Ising chain of seven spins with a mode that reaches three spins

With Pauli matrices X, Y, Z, and no cut-off on the quanta, whose energy is the unit,
H = h + a†a + gV(a + a†), g = 0.8,
h = 0.5(X₁ + X₂ + X₃ + X₄ + X₅ + X₆ + X₇) + Z₁Z₂ + Z₂Z₃ + Z₃Z₄ + Z₄Z₅ + Z₅Z₆ + Z₆Z₇,
V = Z₂ + Z₄ + Z₅.
Enclose the lowest energy E.

Bounds are rounded outwards (lower ones down, upper ones up). Gaps come from the printed numbers.

h has the lowest level −6.580. With |A|² = A†A, dropping |a + gV|² leaves h − 0.64V² ≥ −10.259, where
V² = 3 + 2(Z₂Z₄ + Z₂Z₅ + Z₄Z₅).
The bound ignores the commutators
C = [h, V] = −i(Y₂ + Y₄ + Y₅),
D = [V, C] = −2(X₂ + X₄ + X₅),
C†C = 3 + 2(Y₂Y₄ + Y₂Y₅ + Y₄Y₅).

Eigenstates have ⟨[H, Va]⟩ = ⟨(C − V)a − gV²⟩ = 0. Adding cg times this and its adjoint turns the square into |a + g(1 − c)V − gcC|², and leaves h − g²[(1 + c²)V² − c(1 − c)D + c²C†C]. Its lowest level, a lower bound on E for any c, is at least −10.253 at c = 0.01, −10.249 at 0.02, −10.247 at 0.03, −10.248 at 0.05 and −10.282 at 0.1 (near the best of eleven values tried, 70 ms in all). For c = 0.03 the operator is
h − 0.640576V² + 0.018624D − 0.000576C†C = −1.923456 + 0.5(X₁ + X₃ + X₆ + X₇) + 0.462752(X₂ + X₄ + X₅) + Z₁Z₂ + Z₂Z₃ + Z₃Z₄ + Z₅Z₆ + Z₆Z₇ − 0.001152(Y₂Y₄ + Y₂Y₅ + Y₄Y₅) − 1.281152(Z₂Z₄ + Z₂Z₅) − 0.281152Z₄Z₅.

The adiabatic bound works with the coordinate q = (a + a†)/2 instead. The zero-point energy of an oscillator of frequency κ gives a†a ≥ (1 − κ²)q² − (1 − κ)/2, and what is left can be minimized at each q. The lowest level of h + 1.6qV is concave in q, so it lies above its chords, and its slope is at most 4.8 in size. At q = 0, ±0.4, …, ±2.8 it is at least −6.58, −7.216, −8.455, −10.296, −12.177, −14.073, −15.977, −17.885. With κ = 0.05 the worst piece is −4.553 − 4.76q + 0.9975q² − 0.475, at q ≈ 2.386, so E ≥ −10.707. A finer and wider grid gives −10.706 at κ = 0.05, and a coherent state at q = 2.4 gives E ≤ −10.216.

Ritz gives −7.043 with 1 quantum, −7.719 with 2, −8.963 with 4, −9.972 with 8 and −10.21930 with 16. From below, E ≥ x if every 128×128 pivot Fₙ = h + n − x − (n + 1)g²VFₙ₊₁⁻¹V is positive, where a completed square shows Fₙ ≥ n/2 for large n. With that and Ritz at 41 quanta, E is in [−10.2200101, −10.2200099] (0.6 s). Relative to the shift from h's level (≈ 3.64) the gaps are 1.1% (square), 0.74% (commutator) and 13% (adiabatic).

uncertified means | h | V² | D | C†C
lowest level at c = 0 | −4.62 | 8.81 | 1.04 | 2.93
at c = 0.03 | −4.60 | 8.84 | 0.96 | 2.94
Ritz state, with ⟨a†a⟩ ≈ 5.7 | −4.55 | 8.90 | 0.73 | 3.00

As g varies, with the lower bounds on the left:
g | square | commutator (c) | adiabatic (κ) | E | coherent state
0.2 | −6.628 | −6.623 (0.15) | −6.778 (0.8) | [−6.619, −6.618] | −6.610
0.4 | −6.786 | −6.762 (0.15) | −7.022 (0.55) | [−6.743, −6.742] | −6.725
0.6 | −7.838 | −7.818 (0.05) | −8.241 (0.1) | [−7.771, −7.770] | −7.757
0.8 | −10.259 | −10.247 (0.03) | −10.706 (0.05) | [−10.221, −10.220] | −10.216
1.2 | −17.389 | −17.383 (0.02) | −17.870 (0) | [−17.371, −17.370] | −17.360
1.6 | −27.444 | −27.440 (0.01) | −27.933 (0) | [−27.433, −27.432] | −27.429